Barta bounds for the 1sσ level of PH¹⁵⁺ at R = 0.3

An electron in ℝ³ has H = −½Δ − 15/r_A − 1/r_B in atomic units, with A and B fixed 0.3 apart. With ξ = (r_A+r_B)/0.3 and η = (r_B−r_A)/0.3, 1sσ is f(ξ)g(η), where f has no node and g has no node. We enclose its energy E without any integral.

Bounds are rounded outwards (lower ones down, upper ones up). Gaps come from the printed bounds.

The atomic ψ = exp(−15r_A) has Hψ/ψ = −225/2 − 1/r_B, which has no floor. With both cusps, exp(−15r_A − r_B) has Hψ/ψ = −113 − 15cos θ, where AB subtends θ at the electron, so −128 ≤ E ≤ −98.

For E = −(200/9)p², 2r_Ar_B(H−E) acts on fg as the sum of
X = −(ξ²−1)∂² − 2ξ∂ + p²(ξ²−1) − 4.8ξ and Y = −(1−η²)∂² + 2η∂ + p²(1−η²) − 4.2η.
X's lowest eigenvalue α and Y's lowest β grow with p and cancel at 1sσ, so α + β ≥ 0 at some p proves E ≥ −(200/9)p². By Barta's inequality they lie within the ranges of Xf/f and Yg/g for positive trial functions.

From below, take p = 2.3, t = (ξ−1)/(ξ+1) in [0,1), and f = (ξ+1)^(0.05) e^(−2.3ξ). Then Xf/f has the term (4.6×1.05 − 4.8)ξ ≥ 0.03, and the rest is −0.28 − 0.0025t, which runs from −0.2800 at t = 0 to −0.2825 at 1. Adding the ξ term's 0.03, α ≥ −0.253.
Put g = exp(∫v dη) with v = 2.11 + 0.14η. Then Yg/g = 5.29 − 4.2η − 5.29η² − (1−η²)(4.5921 + 0.5908η + 0.0196η²) + 2η(2.11 + 0.14η)
= 0.6979 − 0.5708η − 0.4375η² + 0.5908η³ + 0.0196η⁴,
whose turning and end values are 0.2600 at η = −1, 0.8197 at −0.37, 0.2696 at 0.84 and 0.3000 at 1. So β ≥ 0.260, α + β ≥ 0.007, and E ≥ −(200/9)(2.3)² ≥ −117.6. Here and below, coefficients are shown rounded, but each step and value uses the exact ones.

From above, take p = 2.28, and f = (ξ+1)^(0.05) e^(−2.28ξ). Then Xf/f has the term (4.56×1.05 − 4.8)ξ ≤ −0.012, and the rest is −0.278 − 0.0025t, which runs from −0.2780 at t = 0 to −0.2805 at 1. Adding the ξ term's −0.012, α ≤ −0.290.
Put g = exp(∫v dη) with v = 2.22 + 0.02η. Then Yg/g = 5.1984 − 4.2η − 5.1984η² − (1−η²)(4.9484 + 0.0888η + 0.0004η²) + 2η(2.22 + 0.02η)
= 0.25 + 0.1512η − 0.2104η² + 0.0888η³ + 0.0004η⁴,
whose turning and end values are −0.2000 at η = −1, 0.2843 at 0.55 and 0.2800 at 1. So β ≤ 0.285, α + β ≤ −0.005, and E ≤ −(200/9)(2.28)² ≤ −115.52.

At p = 2.3, β's floor 0.260 becomes −3.92 without the coefficient 2.11 and −0.02 without the coefficient 0.14. Without (ξ+1)^(0.05), Xf/f would fall like −0.2ξ and give no bound.

Tuning p and the polynomials in the two exponents, of the listed degrees in t and η, gives these bounds on E. It starts from a fit to the finite-difference results below. The slack is how far the floors lie under α and β at the true p.
degrees | lower | upper | gap/(−E) | slack under α, β | time
0, 0 | −427 | −22 | 350% | 0.002, 4 | 4 ms
0, 1 | −129 | −115 | 12% | 0.002, 0.3 | 30 ms
1, 2 | −116.9 | −115.7 | 1.0% | 2×10⁻⁵, 0.04 | 70 ms
1, 3 | −116.01 | −115.82 | 0.16% | 2×10⁻⁵, 0.007 | 70 ms
2, 4 | −115.868 | −115.831 | 0.032% | <10⁻⁶, 0.001 | 90 ms
3, 6 | −115.8389 | −115.8367 | 0.0019% | <10⁻⁶, 6×10⁻⁵ | 0.1 s
4, 8 | −115.83750 | −115.83739 | 9.5×10⁻⁵% | <10⁻⁶, 2×10⁻⁶ | 0.2 s

Finite differences, uncertified, give E ≈ −115.837 and α = −β ≈ −0.2852. At degree 2, the best Yg/g touches its floor at −1.00 (weight 0.08) and 0.82 (weight 0.92), the weights being the Lagrange multipliers of the search for the highest floor. As a distribution these have ⟨η⟩ = 0.67 and ⟨η²⟩ = 0.70, against the true 0.78 and 0.65.